A moment hierarchy for spins 5/2 on a trivalent cage of 4 triangles and 6 hexagons

All 16 sites have spin s = 5/2. H = Σ J Sᵢ·Sⱼ over 24 bonds:
J = 1 on the path 1–2–…–16, 1–3, 1–7, 2–10, 4–12, 5–16, 6–8, 9–15, 11–13, 14–16
It has 2.8×10¹² states and 8 site symmetries. Enclose its ground-state energy E₀.

Bounds are rounded outwards (lower ones down, upper ones up). Gaps and percentages come from the printed bounds.

Luttinger–Tisza. As a matrix, J + diag(μ) ⪰ 0 for μ = 2 on {1,2,3,6,7,8,11…16} and 3 on {4,5,9,10}. Then H + ½Σ μSᵢ² is a sum of squares, and E₀ ≥ −½Σ μ s(s+1) = −½(12×2×8.75 + 4×3×8.75) ≥ −157.50. With s² instead, unentangled states have ⟨H⟩ ≥ −112.50.

Or split H into solvable pieces and their symmetry images, and add up the minima. S(A) sums the spins on the sites A:
  0.5 S₄·S(3,5,12) ≥ −0.5×(5/2)×(15/2 + 1) = −10.625; likewise S₅·S(4,6,16), S₉·S(8,10,15) and S₁₀·S(2,9,11)
  0.5 S(1,2,3)² ≥ 0.5×(1/2)×(3/2) = 0.375; likewise S(6,7,8)², S(11,12,13)² and S(14,15,16)²
  0.5 S₄·S(3,12) ≥ −0.5×(5/2)×(5 + 1) = −7.5; likewise S₅·S(6,16), S₉·S(8,15) and S₁₀·S(2,11)
  S₁·S₇ ≥ −(5/2)×(5/2 + 1) = −8.75; likewise S₁₃·S₁₄
Pairs in several pieces get their full J: 2×0.5 = 1 on 2–10, 4–5 (and pairs equivalent by symmetry). Subtract the squares' s(s+1) terms, 6×8.75 = 52.5. So E₀ ≥ −4×10.625 + 4×0.375 − 4×7.5 − 2×8.75 − 52.5 = −141. Luttinger–Tisza's optimum would make 0.5 S₄·S(3,5,12) ≈ −13.1, below its minimum.

Matrix-product states of spin 0 keeping 10, 30, 100 and 300 multiplets (43 s) certify E₀ ≤ −122.43, −126.66, −127.61 and −127.72. From below, minimize ⟨H⟩ over moments that obey ⟨O†O⟩ ≥ 0 for O in a growing span of operators, and two commutator conditions that any ground state meets. Quadratics are Sᵢ·Sⱼ, Sᵢ×Sⱼ and the symmetric traceless tensors SᵢᵃSⱼᵇ (also with i = j). Gaps are relative to the best trial energy, −127.72:
  the identity and the 16 spins, which is Luttinger–Tisza with the best μ (23 moments, <0.1 s): E₀ ≥ −157.50, gap 23%
  + quadratics on the 24 bonds (214 moments, 0.1 s): E₀ ≥ −130.67, gap 2.3%
  + quadratics on 60 pairs within distance 2 (666 moments, 0.7 s): E₀ ≥ −129.90, gap 1.7%
  + quadratics on all 120 pairs (1021 moments, 3 s): E₀ ≥ −129.57, gap 1.4%
  + ⟨[H, Sᵢ·Sⱼ×Sₖ]⟩ = 0 (1021 moments, 3 s): E₀ ≥ −129.55, gap 1.4%
  + ⟨[O†, [H, O]]⟩ ≥ 0 (1021 moments, 9 s): E₀ ≥ −129.19, gap 1.2%
  + Sᵢ(Sⱼ·Sₖ) and Sᵢ·Sⱼ×Sₖ on connected sites (2921 moments, 29 s): E₀ ≥ −128.23, gap 0.40%
So −8.015 ≤ E₀/16 ≤ −7.982. Entanglement gains at least −112.5 + 127.72 = 15.22, and the enclosure's width, 0.51, is 3.4% of that.

The quadratics gain 27.93 in reaching −129.57. That bound falls to −131.71 (8% of the gain lost) without Sᵢ·Sⱼ, falls to −149.99 (73% of the gain lost) without Sᵢ×Sⱼ and falls to −129.61 (under 1% of the gain lost) without the tensors.

Uncertified mean ⟨Sᵢ·Sⱼ⟩ in the last relaxation (trial state in brackets), for 52 of the 120 pairs:
  distance 1: −3.60 (−3.57) on 8 pairs like 1–2, −7.34 (−7.33) on 2 pairs like 1–7, −3.92 (−3.89) on 4 pairs like 2–3, −6.98 (−6.97) on 8 pairs like 2–10, −6.62 (−6.62) on 2 pairs like 4–5
  distance 2: 2.82 (2.78) on 8 pairs like 1–4, 2.93 (2.91) on 8 pairs like 1–6
  distance 3: −2.76 (−2.72) on 8 pairs like 1–5
  distance 4: 5.01 (4.86) on 2 pairs like 1–13
  distance 5: −5.05 (−4.89) on 2 pairs like 1–14
The pieces' gap of 10% arises as the trial state's unrounded correlations give 0.5 S₄·S(3,5,12) ≈ −10.28 against −10.625, 0.5 S(1,2,3)² ≈ 2.1 against 0.375, 0.5 S₄·S(3,12) ≈ −6.97 against −7.5 and S₁·S₇ ≈ −7.3 against −8.75.

With ⟨H⟩ at most the trial energy, quadratics and commutators certify that in any ground state ⟨Sᵢ·Sⱼ⟩, averaged over the 8 pairs like 1–2, is in [−4.56, −2.66], out of [−8.75, 6.25]. Likewise S(S+1) ≤ 9.3, so the total spin is at most 2.